Spin conditions in density-matrix bounds: HAlN, (7e, 8o)

The model geometry is linear, with these bond lengths in Å: Al–N 1.74; Al–H 1.58. H is the Coulomb Hamiltonian of 7 electrons in the 8 natural orbitals of a ²B₁ CASSCF/cc-pVDZ solution, with 7 inner orbitals (5 a₁, 1 b₁, 1 b₂) kept full. This finite model is defined by its integrals in double precision, and its lower bounds say nothing about the continuum.

Orbitals (C2v labels; main atomic weights):
1 (a₁): σ(Al–H); H 1s 46%, Al 3s 36%
2 (a₁): σ(Al–N); N 2p 66%, Al 3p 15%
3 (b₂): π(Al–N); N 2p 70%, Al 3p 28%
4 (b₁): π(Al–N); N 2p 84%, Al 3p 14%
5 (b₂): π*(Al–N); Al 3p 62%, N 2p 29%
6 (a₁): σ*(Al–N, Al–H); Al 3s 50%, N 2p 23%
7 (b₁): π*(Al–N); Al 3p 64%, N 2p 15%, non-valence 21%
8 (a₁): σ*(Al–N, Al–H); Al 3p 44%, H 1s 25%, non-valence 22%

The determinant Φ with occupations |22210000⟩ and unpaired spins up lies at −296.8081 hartree. E is H's lowest doublet eigenvalue, in millihartree (mEh) from there, and −E will be called the correlation energy. How much does each way of imposing the spin tighten the lower bound, and can the bounds order the doublet and the quartet of this H?

Energy bounds are rounded outwards (lower ones down, upper ones up). The gaps and percentages that follow come from the printed numbers.

⟨H⟩ is linear in the one- and two-electron density matrices (the moments), so its minimum under conditions that every state obeys is a lower bound, here certified in interval arithmetic. The minimizing moments are called the optimum. With annihilators a, occupations n = a†a and their total N, ⟨B†B⟩ ≥ 0 for any linear combination B of monomials aa (D), a†a† (Q) or a†a (G). For aaa (T1) or a†aa (T2), the three-electron terms cancel in ⟨B†B + BB†⟩ ≥ 0. T2′ is ⟨B†B + CC†⟩ ≥ 0, where C is of type a†aa and B adds single annihilators to it.

Full CI (588 ²B₁ functions) gives a state Ψ with the leading weights |22210000⟩ 0.910, |22012000⟩ 0.019, |21111100⟩ 0.017, |20210200⟩ 0.0099, |22101010⟩ 0.0094, |21200110⟩ 0.0063 and occupations 1.975, 1.941, 1.920, 0.981, 0.079, 0.067, 0.021, 0.016. Another doublet lies only about 6.7 mEh higher, so an optimum may resemble a mixture of states more than Ψ. Ψ proves E ≤ −109.595 and is numerically exact, so a lower bound's gap to that is its own slack. The lowest quartet (⁴B₁, led by |22111000⟩ 0.866, |21210100⟩ 0.079) is at most 98.643 and the lowest sextet (⁶B₁, led by |21111100⟩ 0.899, |12111100⟩ 0.035) is at most 358.9.

With only ⟨X(N − 7)⟩ = 0, for X = 1 or a†a, every spin is admitted. ⟨X(S_z − 1/2)⟩ = 0 admits every S ≥ 1/2. ⟨S²⟩ = 3/4 can also be put on spin-averaged moments. One can also fix ⟨S²⟩ together with any S_z of the doublet. In the top component, S_z = 1/2, which is Ψ's and has 4 ↑ and 3 ↓ electrons, ⟨S₋S₊⟩ = 3/4 − 1/2×3/2 = 0, so ⟨XS₊⟩ = 0 as well.

Lower bounds on E, with gaps over the correlation energy (– was not run):
imposed | moments | DQG | DQG+T1 | DQG+T1+T2′ | seconds | ⟨S²⟩ at DQG
no spin | 352 | −132.2 (21%) | −124.36 (13%) | −111.368 (1.6%) | 0.1/0.2/1.7 | 0.80
S², averaged | 352 | −132.1 (21%) | −123.61 (13%) | −111.010 (1.3%) | 0.1/0.4/2.1 | 0.75
S_z = 1/2 alone | 876 | −124.75 (14%) | −116.33 (6.1%) | – | 1.1/2.2 | 0.83
S², S_z = 1/2, S₊ | 876 | −123.20 (12%) | −115.96 (5.8%) | −110.378 (0.71%) | 1.2/2.1/13 | 0.75

The top component closes 40% of the averaged DQG gap.

With S_z = 1/2 alone, the DQG optimum breaks ⟨XS₊⟩ = 0 for X = a†₄↓a₄↑.
term of XS₊ | Ψ | that optimum
a†₁↑a†₄↓a₄↑a₁↓ | 0.000 | −0.003
a†₂↑a†₄↓a₄↑a₂↓ | −0.001 | 0.002
a†₃↑a†₄↓a₄↑a₃↓ | −0.001 | 0.022
n₄↓ − n₄↑n₄↓ | 0.004 | 0.034
a†₄↓a†₅↑a₅↓a₄↑ | −0.001 | −0.002
a†₄↓a†₆↑a₆↓a₄↑ | 0.000 | 0.001
a†₄↓a†₇↑a₇↓a₄↑ | 0.000 | −0.006
a†₄↓a†₈↑a₈↓a₄↑ | 0.000 | 0.000
sum | 0.001 (0 before rounding) | 0.048

Even in the top component, the DQG optimum violates T1, for example on orbitals 3 [π(Al–N)] and 5 [π*(Al–N)]. For B = a₅↑a₃↓a₃↑ (braces are anticommutators), {B†, B} = n₃↑n₃↓n₅↑ + (1−n₃↑)(1−n₃↓)(1−n₅↑) = 1 − n₃↑ − n₃↓ − n₅↑ + n₃↑n₃↓ + n₃↑n₅↑ + n₃↓n₅↑ has the mean 0.002 in Ψ, but −0.009 in that optimum. Alone, this inequality gives E ≥ −123.13, closing 0.5% of the gap.

There too, the DQG optimum violates T2, for example on orbitals 3, 4 [π(Al–N)] and 5 [π*(Al–N)]. For B = a†₄↓a₅↑a₃↑, {B†, B} = n₃↑(1−n₄↓)n₅↑ + (1−n₃↑)n₄↓(1−n₅↑) = n₄↓ − n₃↑n₄↓ + n₃↑n₅↑ − n₄↓n₅↑ has the mean 0.003 in Ψ, but −0.006 in that optimum. Alone, this inequality gives E ≥ −123.17, closing 0.2% of the gap.

With averaged moments, the DQG optimum violates T1, for example on orbitals 3 [π(Al–N)] and 5 [π*(Al–N)]. For B = a₅↑a₃↓a₃↑, {B†, B} = n₃↑n₃↓n₅↑ + (1−n₃↑)(1−n₃↓)(1−n₅↑) = 1 − n₃↑ − n₃↓ − n₅↑ + n₃↑n₃↓ + n₃↑n₅↑ + n₃↓n₅↑ has the mean 0.002 in the averaged Ψ, but −0.009 in that optimum.

The quartet is bounded with averaged moments and ⟨S²⟩ = 15/4. With the top component's bounds and the two trial energies, that encloses its height above the doublet.
conditions | quartet ≥ | at least | at most
DQG | 6.1 | 6.1 − (−109.595) = 115.695 | 98.643 − (−123.20) = 221.843
DQG+T1 | 39.4 | 39.4 − (−109.595) = 148.995 | 98.643 − (−115.96) = 214.603
DQG+T1+T2′ | 46.8 | 46.8 − (−109.595) = 156.395 | 98.643 − (−110.378) = 209.021
DQG proves that the doublet is the lower of the two in these orbitals, and the last rung pins the splitting to a width of 52.626, or 25% of the trial energies' difference.